The order of the low levels of CH₃⁷⁺ (line with spacings R, 2R/3 and R, R = 1 bohr)

Two electrons move in the continuum around fixed nuclei: H(1), C, H(2) and H(3) lie on a line in that order, with spacings R, 2R/3 and R, where R = 1. In atomic units Ĥ = h₁ + h₂ + 1/r₁₂, with h = −∇²/2 − 1/r_H(1) − 6/r_C − 1/r_H(2) − 1/r_H(3). Energies omit the nuclear repulsion, 6/0.667 + 1/1 + 6/1 + 1/1.667 + 6/1.667 + 1/2.667 ≈ 20.57. The point group is C∞v, of whose rotations about the z axis only multiples of 45° are used to sort the states. Levels are numbered 1¹Σ⁺, 2¹Σ⁺, … in each sector. How much of their order can be proved?

Bounds are rounded outwards (lower ones down, upper ones up). Gaps come from the printed numbers.

The states of h below −1.99 are counted by the eigenvalues above 1 of its Birman–Schwinger kernel. Expanding that in 2024 Sturmians, with a bound on the rest, shows that eigenvalue number 31 is at most 0.944, so there are only 30: 10×σ + 6×π + 3×δ + φ. Gaussian orbitals |i⟩ approximate those, and 5×σ + 3×π + δ more allow for correlation. Bounds on their residuals prove h ≥ Σ eᵢ|i⟩⟨i| − 1.99(1 − P), where P projects on all 43. These are the main ones used below, with their radius about the centre of charge, their mean inverse distance from each kind of centre (which shows where they sit) and their e:

orbital | √⟨r²⟩ | ⟨1/r_H(1)⟩ | ⟨1/r_C⟩ | ⟨1/r_H(2)⟩ | ⟨1/r_H(3)⟩ | e
1σ | 0.322 | 1.00 | 6.00 | 1.51 | 0.60 | −21.110
2σ | 0.783 | 0.84 | 1.63 | 2.15 | 0.84 | −8.091
3σ | 1.04 | 1.42 | 1.60 | 0.90 | 0.51 | −7.148
1π | 0.834 | 0.85 | 1.62 | 1.16 | 0.59 | −7.044
4σ | 1.4 | 0.68 | 0.91 | 1.01 | 1.30 | −4.683
5σ | 1.6 | 0.98 | 0.89 | 1.01 | 0.71 | −4.255
2π | 1.4 | 0.73 | 0.85 | 0.89 | 0.66 | −4.090
1δ | 1.5 | 0.63 | 0.82 | 0.74 | 0.51 | −3.753
3π | 1.8 | 0.62 | 0.81 | 0.65 | 0.46 | −3.603
6σ | 2.0 | 0.77 | 0.83 | 0.57 | 0.39 | −3.566

Without repulsion a configuration has its bare energy, the sum of its e. A state with an electron outside P is only known to lie above −21.110 − 1.99 = −23.100, a ceiling on every bound from these orbitals. Bazley's projection restores part of the repulsion: by Cauchy–Schwarz, 1/r₁₂ is at least the operator that is (Q r₁₂ Q)⁻¹ on a set Q of configurations and 0 elsewhere, so that replacement lowers every level. Here Q holds all 1849 products, and the true Ĥ in the same space gives upper bounds (35 s). Each gap is relative to the level's distance below the one-electron ion at −21.105.

level | leading configuration (uncertified) | its bare energy | lower | upper | gap
1¹Σ⁺ | (1σ)² 99% | −21.110 − 21.110 = −42.220 | −38.908 | −38.605 | 1.7%
1³Σ⁺ | 1σ 2σ 98% | −21.110 − 8.091 = −29.201 | −27.859 | −27.835 | 0.36%
2¹Σ⁺ | 1σ 2σ 97% | −21.110 − 8.091 = −29.201 | −27.696 | −27.631 | 1.0%
2³Σ⁺ | 1σ 3σ 98% | −21.110 − 7.148 = −28.258 | −27.085 | −27.065 | 0.34%
3¹Σ⁺ | 1σ 3σ 97% | −21.110 − 7.148 = −28.258 | −26.907 | −26.837 | 1.2%
1³Π | 1σ 1π 98% | −21.110 − 7.044 = −28.154 | −26.783 | −26.760 | 0.41%
1¹Π | 1σ 1π 97% | −21.110 − 7.044 = −28.154 | −26.640 | −26.588 | 0.95%
3³Σ⁺ | 1σ 4σ 96% | −21.110 − 4.683 = −25.793 | −24.998 | −24.973 | 0.65%
4¹Σ⁺ | 1σ 4σ 96% | −21.110 − 4.683 = −25.793 | −24.956 | −24.916 | 1.0%
4³Σ⁺ | 1σ 5σ 95% | −21.110 − 4.255 = −25.365 | −24.562 | −24.537 | 0.73%
5¹Σ⁺ | 1σ 5σ 95% | −21.110 − 4.255 = −25.365 | −24.530 | −24.491 | 1.2%
2³Π | 1σ 2π 97% | −21.110 − 4.090 = −25.200 | −24.412 | −24.388 | 0.73%
2¹Π | 1σ 2π 97% | −21.110 − 4.090 = −25.200 | −24.407 | −24.381 | 0.79%
1³Δ | 1σ 1δ 97% | −21.110 − 3.753 = −24.863 | −24.106 | −24.082 | 0.81%
1¹Δ | 1σ 1δ 97% | −21.110 − 3.753 = −24.863 | −24.104 | −24.078 | 0.87%
5³Σ⁺ | 1σ 6σ 95% | −21.110 − 3.566 = −24.676 | −24.013 | −23.989 | 0.83%
3³Π | 1σ 3π 95% | −21.110 − 3.603 = −24.713 | −24.000 | −23.980 | 0.70%

The same calculation puts every other level at −23.954 or above, so exactly 5·1 + 3·2 + 5·3 + 4·6 = 50 states lie lower, counting each level's spin and spatial degeneracy. The proved order is 1¹Σ⁺ < 1³Σ⁺ < 2¹Σ⁺ < 2³Σ⁺ < 3¹Σ⁺ < 1³Π < 1¹Π < 3³Σ⁺ < 4¹Σ⁺ < 4³Σ⁺ < 5¹Σ⁺ < {2³Π, 2¹Π} < {1³Δ, 1¹Δ} < {5³Σ⁺, 3³Π}, with overlapping enclosures in braces.

Separate Temple–Lehmann bounds with correlated Gaussians narrow 1¹Σ⁺ to [−38.6169885, −38.6169577], 1³Σ⁺ to [−27.84024, −27.83872] and 1³Π to [−26.763093, −26.762486].

Where one configuration makes up at least half of both a triplet and a singlet of the same symmetry, the best of these enclosures test Hund's rule. The means are those of the pure configuration in each spin:

configuration | levels | ⟨r₁₂⟩ | ⟨1/r₁₂⟩ | singlet − triplet | lower level
1σ 2σ | 1³Σ⁺, 2¹Σ⁺ | 0.842, 0.792 | 1.41, 1.68 | [0.14272, 0.20924] | triplet
1σ 3σ | 2³Σ⁺, 3¹Σ⁺ | 0.959, 0.939 | 1.22, 1.50 | [0.158, 0.248] | triplet
1σ 1π | 1³Π, 1¹Π | 0.830, 0.778 | 1.45, 1.69 | [0.122486, 0.175093] | triplet
1σ 4σ | 3³Σ⁺, 4¹Σ⁺ | 1.43, 1.43 | 0.843, 0.897 | [0.017, 0.082] | triplet
1σ 5σ | 4³Σ⁺, 5¹Σ⁺ | 1.50, 1.49 | 0.841, 0.900 | [0.007, 0.071] | triplet
1σ 2π | 2³Π, 2¹Π | 1.39, 1.39 | 0.841, 0.852 | [−0.019, 0.031] | undecided
1σ 1δ | 1³Δ, 1¹Δ | 1.43, 1.43 | 0.813, 0.819 | [−0.022, 0.028] | undecided